Rydberg blockade on an 18-site patch of the square lattice, at detuning Δ = 0

18 atoms sit on a square grid of spacing 1 (dots are empty):
  .  1  2  3  .
  4  5  6  7  8
  9 10 11 12 13
  . 14 15 16  .
  . 17  . 18  .
A radius of 1.2 blockades 25 pairs. No such pair may be doubly excited. In units of half the Rabi frequency, H = −Σ σˣᵢ − Δk on the allowed configurations, where k counts excited atoms and Δ = 0. Bound the lowest energy E₀.

Bounds, including those on Hψ/ψ, ⟨k⟩ and the cliques' levels, are rounded outwards (lower ones down, upper ones up). Widths come from the printed bounds.

Keeping the blockade only inside the cliques {1,2}, {3,7}, {4,5}, {6}, {8,13}, {9,10}, {11,15}, {12}, {14,17}, {16,18} enlarges the space, which can only lower the energy. Each clique is then a superatom whose drive grows as √size, with lowest level −√2 > −1.415 and −√1 = −1, so E₀ ≥ −8×1.415 − 2×1 = −13.32.

Off-diagonal elements are ≤ 0, so E₀ ≥ min Hψ/ψ for any ψ > 0 (Barta). The N(k) configurations with k excitations leave at most F(k) atoms free to be excited. Take ψ = 0.75ᵏ. Then Hψ/ψ (last column) is lowest for an excited set that leaves the most free:
k | N | such a set | its free atoms | F | −k/0.75 − 0.75F ≥
0 | 1 | {} | {1…18} | 18 | −13.5
1 | 18 | {17} | {1…13,15,16,18} | 16 | −13.34
2 | 128 | {17,18} | {1…13,15} | 14 | −13.17
3 | 470 | {15,17,18} | {1…10,12,13} | 12 | −13
4 | 977 | {1,3,4,6} | {8,10,12…18} | 9 | −12.09
5 | 1185 | {4,10,15,17,18} | {1,2,3,6,7,8,12,13} | 8 | −12.67
6 | 834 | {1,3,4,6,10,17} | {8,12,13,15,16,18} | 6 | −12.5
7 | 332 | {1,3,4,6,8,10,17} | {12,15,16,18} | 4 | −12.34
8 | 76 | {1,3,4,6,10,15,17,18} | {8,12,13} | 3 | −12.92
9 | 12 | {1,3,4,6,8,10,12,15,17} | {18} | 1 | −12.75
10 | 1 | {1,3,4,6,8,10,12,15,17,18} | {} | 0 | −13.34
So this ψ gives E₀ ≥ −13.50. From above, ψ = 0.65ᵏ weights the rows by N×0.4225ᵏ ≈ 1, 7.61, 22.8, 35.4, 31.1, 16.0, 4.74, 0.798, 0.0772, 0.00515, 0.000181. The unrounded weights give ⟨k⟩ ≥ 3.332, so E₀ ≤ −(2/0.65)⟨k⟩ ≤ −10.25.

Now let ψ be any function of k. Barta gives E₀ ≥ −12.58 if every ratio r(k) = ψ(k+1)/ψ(k) has F(k)r(k) ≤ 12.58 − k/r(k−1). Rounding each down:
  r(0) = 12.58/18 → 0.698
  r(1) = (12.58 − 1/0.698)/16 → 0.696
  r(2) = (12.58 − 2/0.696)/14 → 0.693
  r(3) = (12.58 − 3/0.693)/12 → 0.687
  r(4) = (12.58 − 4/0.687)/9 → 0.75
  r(5) = (12.58 − 5/0.75)/8 → 0.739
  r(6) = (12.58 − 6/0.739)/6 → 0.743
  r(7) = (12.58 − 7/0.743)/4 → 0.789
  r(8) = (12.58 − 8/0.789)/3 → 0.813
  r(9) = (12.58 − 9/0.813)/1 → 1.509
and finally 12.58 − 10/1.509 ≈ 6.0 ≥ 0. This is a tridiagonal eigenproblem with squared off-diagonals (k+1)F(k) = 18, 32, 42, 48, 45, 48, 42, 32, 27, 10. Rayleigh's upper bound replaces F(k) by its mean (k+1)N(k+1)/N(k), giving 18, 2²×128/18 ≈ 28.4, 3²×470/128 ≈ 33.0, 4²×977/470 ≈ 33.3, 5²×1185/977 ≈ 30.3, 6²×834/1185 ≈ 25.3, 7²×332/834 ≈ 19.5, 8²×76/332 ≈ 14.7, 9²×12/76 ≈ 12.8, 10²×1/12 ≈ 8.33.

Or each excited atom brings its own factor:
atoms | neighbours | factor | true occupation ≈
17, 18 | 17: {14} | 0.78 | 0.43
1, 3 | 1: {2,5} | 0.78 | 0.40
4, 8 | 4: {5,9} | 0.78 | 0.33
9, 13 | 9: {4,10} | 0.62 | 0.12
2 | 2: {1,3,6} | 0.62 | 0.04
14, 16 | 14: {10,15,17} | 0.62 | 0.05
15 | 15: {11,14,16} | 0.78 | 0.34
5, 7 | 5: {1,4,6,10} | 0.62 | 0.04
6 | 6: {2,5,7,11} | 0.78 | 0.34
10, 12 | 10: {5,9,11,14} | 0.78 | 0.28
11 | 11: {6,10,12,15} | 0.62 | 0.05
Of the 4034 configurations, none is worse than the first of these three:
  {2,5,7,9,11,13,14,16} excited, none free: −8/0.62 ≥ −12.904
  {1,3,4,6,8,10,12,15,17,18} excited, none free: −10/0.78 ≥ −12.821
  none excited, all free: −10×0.78 − 8×0.62 ≥ −12.760
So E₀ ≥ −12.904, against −13.50 with one factor.

Barta's and Rayleigh's bounds, each optimized separately, with parameters counted after symmetry and widths relative to the 10.6294 that driving provably gains:
  ψ(k), from the two tridiagonal eigenvalues (10 parameters): [−12.5719, −10.2803], 22%
  a factor per excited atom (11 parameters): [−12.8063, −10.5782], 21%
  × a function of k (20 parameters): [−11.9737, −10.5869], 13%
  × a factor per free atom (30 parameters, 0.3 s): [−10.9108, −10.6236], 2.7%
  × pair factors at distance 2 in the blockade graph (49 parameters, 1 s): [−10.8135, −10.6247], 1.8%
  eigenvector (all 4034 configurations): [−10.6295, −10.6294]

Eigenvectors also give E₀ ≥ −9.7024 at Δ = −0.25 and −11.7445 at 0.25. By concavity in Δ, the ground state's ⟨k⟩ lies between 4(10.6294 − 9.7024) = 3.708 and 4(11.7445 − 10.6294) = 4.4604.